A particle in a polyomino of 14 squares with one partition

· A B · · ·
C D E F G H
I J K L M ·
N · · · · ·

A to N are unit squares. A wall of zero thickness stands between D and E. Bound the lowest eigenvalue λ of the continuum −∇² in the lettered region, with ψ = 0 on its walls. Then bound the probabilities of some well-occupied squares.

Bounds, including those on probabilities, are rounded outwards (lower ones down, upper ones up). Gaps and the probabilities' ranges come from the printed bounds.

Enlarging the region lowers λ, so the enclosing 6×4 box gives λ ≥ π²(1/36 + 1/16) ≥ 0.8910. Rounding it into a disc of the same area 14 also lowers it (Faber–Krahn), so λ ≥ 2.4048²π/14 ≥ 1.297. Along a wall-to-wall chord of length ℓ, the kinetic energy is at least π²/ℓ² per unit probability. Summed over the axis-parallel chords through a point, 1/ℓ² is 1/25 + 1/9 = 34/225 in I, J and K; 1/16 + 1/9 = 25/144 in E; 1/25 + 1/4 = 29/100 in L and M; 1/16 + 1/4 = 5/16 in F and G; 1/9 + 1/4 = 13/36 in A, B, C and D; 1/16 + 1 = 17/16 in H; and no less in N. So λ ≥ 34π²/225 ≥ 1.491.

The inscribed 3×2 rectangle EFGKLM gives λ ≤ 13π²/36 ≤ 3.565. A better trial state mixes the normalized ground states of four rectangles, each extended by zero: u₁ on EFGKLM (3×2, level 3.565), u₂ on IJKLM (5×1, level 10.27), u₃ on EFGH (4×1, level 10.49) and u₄ on BEK (1×3, level 10.97). Where they overlap, (∫uᵢuⱼ, ∫∇uᵢ·∇uⱼ) is (0.439, 1.26) for u₁u₂; (0.534, 1.65) for u₁u₃; (0.290, 0.637) for u₁u₄; (0.202, 0.302) for u₂u₄; (0.171, 0.295) for u₃u₄. These are rounded to the safe side, and ψ = 50u₁ + 2u₂ + 2u₃ + 3u₄ has ∫ψ² ≥ 2803.076 and ∫|∇ψ|² ≤ 9874.534, so λ ≤ 3.523.

Hersch's method gives each shared edge its own number p, and adds p∫ψ² over that edge to the energy on one side and −p∫ψ² on the other, which changes nothing in total. Each square then separates into intervals with these Robin coefficients at their ends (∞ at walls), and λ is at least the lowest square's level. The table gives each interval's two coefficients and its ground state, with rounded constants and coordinates measured within the square, and adds up the exact levels, each rounded down.

square | x ends: ground state | y ends: ground state | level ≥
A | (∞, −0.7): sin(0.921x) | (−0.1, ∞): sin(1.50(1−y)) | 0.84 + 2.26 = 3.10
B | (0.7, ∞): sin(1.92(1−x)) | (−1.2, ∞): sinh(0.790(1−y)) | 3.68 − 0.63 = 3.05
C | (∞, −1): x | (0.4, ∞): sin(1.79(1−y)) | 3.20
D | (1, ∞): sin(2.03(1−x)) | (−0.8, 0.1): cosh(0.999(1−y) + 0.10) | 4.11 − 1.00 = 3.11
E | (∞, 0.1): sin(1.63x) | (−0.3, 1.2): sin(0.642(1−y) + 0.49) | 2.66 + 0.41 = 3.07
F | (−0.1, 0.6): cos(0.613x + 0.16) | (0.1, ∞): sin(1.63(1−y)) | 0.37 + 2.66 = 3.03
G | (−0.6, 2.6): sin(0.512(1−x) + 0.19) | (0.2, ∞): sin(1.69(1−y)) | 0.26 + 2.85 = 3.11
H | (−2.6, ∞): sinh(2.57(1−x)) | (∞, ∞): sin(πy) | −6.61 + 9.86 = 3.25
I | (∞, 0): sin(πx/2) | (2.6, −0.4): sin(0.810y + 0.30) | 2.46 + 0.65 = 3.11
J | (0, −0.6): cosh(0.861x) | (∞, 0.8): sin(1.96y) | −0.75 + 3.83 = 3.08
K | (0.6, −0.3): sin(0.330x + 0.50) | (∞, 0.3): sin(1.74y) | 0.10 + 3.03 = 3.13
L | (0.3, 0.6): cos(0.905x − 0.32) | (∞, −0.1): sin(1.50y) | 0.81 + 2.26 = 3.07
M | (−0.6, ∞): sin(1.05(1−x)) | (∞, −0.2): sin(1.43y) | 1.10 + 2.05 = 3.15
N | (∞, ∞): sin(πx) | (∞, −2.6): sinh(2.57y) | 9.86 − 6.61 = 3.25

Hence λ ≥ 3.03, set by F. Subdividing tightens this. Each row below uses the optimal p on its grid for the lower bound, and Rayleigh–Ritz with piecewise biquadratic functions for the upper one. Graded parts grow as 1:3:5:… from both ends.

parts per side | numbers p | functions | lower | upper | gap/upper | time
1 | 17 | 34 | 3.09 | 3.40 | 9.1% | 8 ms
2 equal | 90 | 180 | 3.21 | 3.36 | 4.5% | 20 ms
4 equal | 404 | 808 | 3.272 | 3.339 | 2.0% | 40 ms
8 equal | 1704 | 3408 | 3.302 | 3.334 | 0.96% | 0.1 s
8 graded | 1704 | 3408 | 3.315 | 3.330 | 0.45% | 0.2 s
16 graded | 6992 | 13984 | 3.3246 | 3.3289 | 0.13% | 0.9 s

The certificate's 3.03 closes 84% of the gap between the chords' 1.491 and the upper bound 3.3289.

Add a potential ±v where the ground state has probability P. As a trial state it gives λ(±v) ≤ λ ± vP, so with λ ≤ 3.3289, Hersch's lower bounds on λ(+v) and λ(−v) confine P.

place | v | λ(+v) ≥ | λ(−v) ≥ | proved range of P | best trial state
F | 0.5 | 3.4543 | 3.1802 | 25.0% to 29.8% | 27.5%
L | 0.5 | 3.4491 | 3.1855 | 24.0% to 28.7% | 26.5%
E | 0.5 | 3.3821 | 3.2543 | 10.6% to 15.0% | 12.7%
K | 0.5 | 3.3802 | 3.2564 | 10.2% to 14.5% | 12.3%